The saturation field of the spin-1 Heisenberg period-three chain

Each cell n ∈ ℤ has spins aₙ, bₙ and cₙ of length 1 (ħ = 1), and

H = H₀ − h Sᶻ_total, with H₀ = Σₙ [−aₙ·bₙ + 0.75 bₙ·cₙ + 1.5 cₙ·aₙ₊₁].

Bracket h_sat, the least h at which the polarized state is a ground state.

Bounds are rounded outwards (lower ones down, upper ones up), but values after ≈ are rounded to the nearest.

The polarized state has ⟨H₀⟩ = −1 + 0.75 × 1 + 1.5 × 1 = 1.25 per cell. A magnon (one spin lowered by a step) of momentum k costs an eigenvalue of h + T, where the Hermitian matrix T has

T_aa = −0.5, T_bb = 0.25, T_cc = −2.25, T_ab = −1, T_ac = 1.5 e^(−ik), T_bc = 0.75.

With u = cos k, det(h + T) = h³ − 2.5h² − 3.375h − 2.25u + 2.25. This is h(h² − 2.5h − 3.375) at k = 0 and h³ − 2.5h² − 3.375h + 4.5 at k = π. Over all k, the largest root in h occurs at k = 0. Below it a magnon lowers the energy, so h_sat ≥ h₁ = (5 + √79)/4 ≈ 3.472049.

For each spin let ν = s − Sᶻ and β = S⁺/√(2s). Then, summing the quadratic form over sites, H = const + β†(h + T)β + V, with

V = Σₙ [−ν(aₙ)ν(bₙ) + 0.75 ν(bₙ)ν(cₙ) + 1.5 ν(cₙ)ν(aₙ₊₁) + (h − 0.5) ν(aₙ)(ν(aₙ) − 1)/2 + (h + 0.25) ν(bₙ)(ν(bₙ) − 1)/2 + (h − 2.25) ν(cₙ)(ν(cₙ) − 1)/2].

Magnons attract through ν(aₙ)ν(bₙ), so h₁ might not suffice.

From above, H is the sum of the translates of

K = −a₂·b₂ + (3/4) b₁·c₁ + (3/2) c₁·a₂ − h[aᶻ₂ + (1/2) (bᶻ₁ + bᶻ₂) + cᶻ₁],

whose polarized state lies below all its states with 1, 2, 3 and 4 magnons beyond h ≈ 3.604, 2.996, 2.333 and 1.889 respectively (no larger number needs more than the highest of these), so h_sat ≤ 3.604. Adding to K the best terms that cancel between translates gives 3.47205.

So 3.47204 ≤ h_sat ≤ 3.47205, which is within 0.00001 of h₁. The upper bound comes from K with the best terms added, by a separate certificate that is not printed.

With coupling g on cₙ·aₙ₊₁, the cluster b₁…a₃ confirms each h₁ as h_sat to 0.00001:

g | h₁ | reached at
0.375 | (1 + √163)/8 ≈ 1.7209 | k = 0
0.75 | 2.25 | k = 0
2.25 | (8 + √127)/4 ≈ 4.8174 | k = 0
3 | (11 + √193)/4 ≈ 6.2231 | k = 0
4.5 | (17 + √379)/4 ≈ 9.1170 | k = 0